Certified correlations of the spin-½ XXZ asymmetric sawtooth chain

Each cell n ∈ ℤ has spins aₙ and bₙ of length ½ (ħ = 1), and

H = Σₙ [aˣₙbˣₙ + aʸₙbʸₙ + 3 aᶻₙbᶻₙ + 0.5 (bˣₙaˣₙ₊₁ + bʸₙaʸₙ₊₁) + 1.5 bᶻₙaᶻₙ₊₁ − (aˣₙaˣₙ₊₁ + aʸₙaʸₙ₊₁) − 3 aᶻₙaᶻₙ₊₁].

Bound the mean of O = bˣₙaˣₙ₊₁ + bʸₙaʸₙ₊₁, averaged over n, in every ground state, and then other correlations.

Bounds are rounded outwards (lower ones down, upper ones up). Widths come from the printed bounds.

The spectrum of O runs from −0.5 to 0.5. A matrix-product state of bond dimension χ = 32 has energy at most U = −1.9472 per cell. A ground state of H is a trial state for H + tΣₙO, so if that operator's energy is at least L(t), then t⟨O⟩ ≥ L(t) − U.

For t = 0.5, that operator is the sum of the translates of

K = 0.5 (aˣ₁bˣ₁ + aʸ₁bʸ₁) + 0.5 (aˣ₂bˣ₂ + aʸ₂bʸ₂) + 0.98 aᶻ₁bᶻ₁ + 2.02 aᶻ₂bᶻ₂ + 0.68 (bˣ₁aˣ₂ + bʸ₁aʸ₂) + 0.32 (bˣ₂aˣ₃ + bʸ₂aʸ₃) + 3.5 bᶻ₁aᶻ₂ − 2 bᶻ₂aᶻ₃ + 0.44 (aˣ₁aˣ₂ + aʸ₁aʸ₂) − 1.44 (aˣ₂aˣ₃ + aʸ₂aʸ₃) + 0.2 aᶻ₁aᶻ₂ − 3.2 aᶻ₂aᶻ₃.

The sectors of K begin at −2.0072 for total Sᶻ = ±½, −2.000 for ±3/2 and 0.375 for ±5/2. So ⟨O⟩ ≥ (−2.008 + 1.9472)/0.5 ≥ −0.122.

For t = −0.5, take

K = 0.44 (aˣ₁bˣ₁ + aʸ₁bʸ₁) + 0.56 (aˣ₂bˣ₂ + aʸ₂bʸ₂) − 1.38 aᶻ₁bᶻ₁ + 4.38 aᶻ₂bᶻ₂ + 1.42 bᶻ₁aᶻ₂ + 0.08 bᶻ₂aᶻ₃ − 0.48 (aˣ₁aˣ₂ + aʸ₁aʸ₂) − 0.52 (aˣ₂aˣ₃ + aʸ₂aʸ₃) − 2.18 aᶻ₁aᶻ₂ − 0.82 aᶻ₂aᶻ₃.

The sectors of K begin at −1.94405 for total Sᶻ = ±½, −1.94411 for ±3/2 and 0.375 for ±5/2. So ⟨O⟩ ≤ (−1.945 + 1.9472)/(−0.5) ≤ −0.004.

Averaged over translations, any state's density matrix on the consecutive sites a₁, b₁, a₂, b₂, a₃, b₃, a₄, b₄ (written a₁…b₄) has equal marginals on its first and last six spins. Minimizing the energy over all such matrices, at round values of t picked with hindsight from the optimization below, gives:

t | L(t) | ⟨O⟩
−0.5 | −1.936 | ≤ −0.022
−0.2 | −1.9426 | ≤ −0.023
−0.1 | −1.9466 | ≤ −0.006
0.1 | −1.9572 | ≥ −0.100
0.2 | −1.9639 | ≥ −0.084
0.5 | −1.990 | ≥ −0.086

With t optimized for each side, and shown rounded, the interval closes as follows. Each row rests on separate certificates, which are not printed. Widths are fractions of the operator's spectral range.

best cluster tried of each length, by L(0) | L(0) | best t (lower, upper) | ⟨O⟩ | width | time
a₁b₁a₂ | −2.021 | 1.14, −0.96 | −0.247 to 0.041 | 29% | 0.04 s
a₁…b₂ | −2.021 | 1.14, −0.96 | −0.247 to 0.041 | 29% | 0.04 s
a₁…a₃ | −1.963 | 0.515, −0.57 | −0.120 to −0.006 | 11% | 0.08 s
a₁…b₃ | −1.963 | 0.518, −0.58 | −0.120 to −0.006 | 11% | 0.1 s
a₁…a₄ | −1.9515 | 0.30, −0.315 | −0.081 to −0.026 | 5.5% | 0.2 s
a₁…b₄ | −1.9515 | 0.30, −0.315 | −0.081 to −0.026 | 5.5% | 0.9 s

Without any U, a₁…b₄ allows −0.5 to 0.5; with U = −1.87499 (χ = 1), −0.177 to 0.061; with U = −1.9457 (χ = 2), −0.086 to −0.021.

The same method bounds other means. The last two columns, from the density matrix that gives L(0) and from the trial state, are uncertified.

operator | spectral range | proved on a₁…b₄ | width | at L(0) | trial state
aˣₙbˣₙ + aʸₙbʸₙ | 1 | −0.172 to −0.098 | 7.4% | −0.134 | −0.120
aᶻₙbᶻₙ | 0.5 | −0.2493 to −0.2432 | 1.2% | −0.2470 | −0.2473
bˣₙaˣₙ₊₁ + bʸₙaʸₙ₊₁ | 1 | −0.081 to −0.026 | 5.5% | −0.053 | −0.050
bᶻₙaᶻₙ₊₁ | 0.5 | −0.241 to −0.223 | 3.6% | −0.233 | −0.236
aˣₙaˣₙ₊₁ + aʸₙaʸₙ₊₁ | 1 | 0.003 to 0.016 | 1.3% | 0.009 | 0.007
aᶻₙaᶻₙ₊₁ | 0.5 | 0.219 to 0.239 | 4.0% | 0.230 | 0.233
aᶻₙbᶻₙ₊₁ | 0.5 | −0.239 to −0.220 | 3.8% | −0.231 | −0.233
aˣₙbˣₙ₊₁ + aʸₙbʸₙ₊₁ | 1 | −0.041 to 0.009 | 5.0% | −0.016 | −0.010
bᶻₙaᶻₙ₊₂ | 0.5 | −0.239 to −0.217 | 4.4% | −0.229 | −0.233

The sign of ⟨aˣₙbˣₙ₊₁ + aʸₙbʸₙ₊₁⟩ stays open.